Testing the harmonic approximation for a quadratic-plus-cubic potential in three dimensions

(a) A particle in three dimensions has H = −∇² + V with V = r³/4 + r²/2 (ħ²/2m = 1). E₀ is its lowest energy. Let C be the estimate of E₀ from the harmonic approximation at the minimum of V. Prove or refute the claim E₀ ≥ C.
(b) E₀ is its lowest energy with angular momentum ℓ = 2. The rest is as in (a).
(c) E₀ is its lowest energy with angular momentum ℓ = 3. The rest is as in (a).

Bounds are rounded outwards (lower ones down, upper ones up), and in the proof C is rounded towards E₀. Gaps and percentages come from the rounded numbers as printed.

(a) The ground state has no node, so work among radial states. Here ∇²ψ = ψ″ + 2ψ′/r, with weight r².

V is least at r = 0, where V ≈ (1/2)r², a 3-dimensional oscillator. So C = 3√(1/2) = 3√2/2 < 2.122.

For real W(r), integrating ‖ψ′ + Wψ‖² by parts gives H = A†A + U, with A = d/dr + W and U = V + div W − W², where div W = W′ + 2W/r (it is enough to treat ψ that vanish near r = 0). As A†A ≥ 0, E₀ ≥ inf U, and a number lies under U if the difference can be written with no negative term. With W = ar, U = r³/4 + (1/2 − a²)r² + 3a, and inf U is largest near a = 0.982. For W = r,
  div W = 3 and W² = r²
  U = r³/4 − r²/2 + 3
  U − 73/27 = r³/4 − r²/2 + 8/27 = (r − 4/3)²(r/4 + 1/6) ≥ 0
so E₀ ≥ 73/27 > 2.703. That exceeds C, so the claim is true here.

Upper bound. The mean energy of any trial state is at least E₀. The state ψ = e^(−a²r²/2) has ⟨rⁿ⁺²⟩/⟨rⁿ⟩ = (n + 3)/(2a²) and ⟨r⟩ = 2/(√π·a), and kinetic energy 3a²/2. So ⟨H⟩ = 3a²/2 + 1/(√π·a³) + 3/(4a²), which has a minimum near a = 1.01, and a = 41/40 gives E₀ ≤ 5043/3200 + 64000/(68921√π) + 1200/1681 < 2.814.

So 2.703 ≤ E₀ ≤ 2.814, a gap of 3.9% of the zero-point energy. Numerically (uncertified) E₀ ≈ 2.8104. On the same scale the lower bound misses it by 3.8%, and the upper by 0.13%. C ≈ 2.1213 lies below the numerical E₀ by 25% of that scale.

(b) Writing ψ = r²Yf(r), with Y a spherical harmonic, makes f a radial function in 7 dimensions, with ∇²f = f″ + 6f′/r and weight r⁶.

V is least at r = 0, where V ≈ (1/2)r², a 7-dimensional oscillator. So C = 7√(1/2) = 7√2/2 < 4.950.

For real W(r), integrating ‖f′ + Wf‖² by parts gives H = A†A + U, with A = d/dr + W and U = V + div W − W², where div W = W′ + 6W/r (it is enough to treat f that vanish near r = 0). With W = ar, U = r³/4 + (1/2 − a²)r² + 7a, and inf U is largest near a = 1.08. For W = 9r/8,
  div W = 63/8 and W² = 81r²/64
  U = r³/4 − 49r²/64 + 63/8
  U − 34/5 = r³/4 − 49r²/64 + 43/40 = (r − 2)²(r/4 + 5/32) + (5/64)(r − 12/5)² ≥ 0
so E₀ ≥ 34/5 = 6.8. That exceeds C, so the claim is true here.

Upper bound. The state f = e^(−a²r²/2) has ⟨rⁿ⁺²⟩/⟨rⁿ⟩ = (n + 7)/(2a²) and ⟨r⟩ = 16/(5√π·a), and kinetic energy 7a²/2. So ⟨H⟩ = 7a²/2 + 16/(5√π·a³) + 7/(4a²), which has a minimum near a = 1.05, and a = 21/20 gives E₀ ≤ 3087/800 + 25600/(9261√π) + 100/63 < 7.006.

So 6.800 ≤ E₀ ≤ 7.006, a gap of 2.9% of the height above the bottom of the well. Numerically (uncertified) E₀ ≈ 7.0009. On the same scale the lower bound misses it by 2.9%, and the upper by 0.073%. C ≈ 4.9497 lies below the numerical E₀ by 29% of that scale.

(c) Writing ψ = r³Yf(r), with Y a spherical harmonic, makes f a radial function in 9 dimensions, with ∇²f = f″ + 8f′/r and weight r⁸.

V is least at r = 0, where V ≈ (1/2)r², a 9-dimensional oscillator. So C = 9√(1/2) = 9√2/2 < 6.364.

For real W(r), integrating ‖f′ + Wf‖² by parts gives H = A†A + U, with A = d/dr + W and U = V + div W − W², where div W = W′ + 8W/r (it is enough to treat f that vanish near r = 0). With W = ar, U = r³/4 + (1/2 − a²)r² + 9a, and inf U is largest near a = 1.12. For W = 7r/6,
  div W = 21/2 and W² = 49r²/36
  U = r³/4 − 31r²/36 + 21/2
  U − 449/50 = r³/4 − 31r²/36 + 38/25 = (1/4)r(r − 9/4)² + (19/72)(r − 12/5)² + r/960 ≥ 0
so E₀ ≥ 449/50 = 8.98. That exceeds C, so the claim is true here.

Upper bound. The state f = e^(−a²r²/2) has ⟨rⁿ⁺²⟩/⟨rⁿ⟩ = (n + 9)/(2a²) and ⟨r⟩ = 128/(35√π·a), and kinetic energy 9a²/2. So ⟨H⟩ = 9a²/2 + 32/(7√π·a³) + 9/(4a²), which has a minimum near a = 1.07, and a = 16/15 gives E₀ ≤ 128/25 + 3375/(896√π) + 2025/1024 < 9.223.

So 8.980 ≤ E₀ ≤ 9.223, a gap of 2.6% of the height above the bottom of the well. Numerically (uncertified) E₀ ≈ 9.2174. On the same scale the lower bound misses it by 2.6%, and the upper by 0.061%. C ≈ 6.3640 lies below the numerical E₀ by 31% of that scale.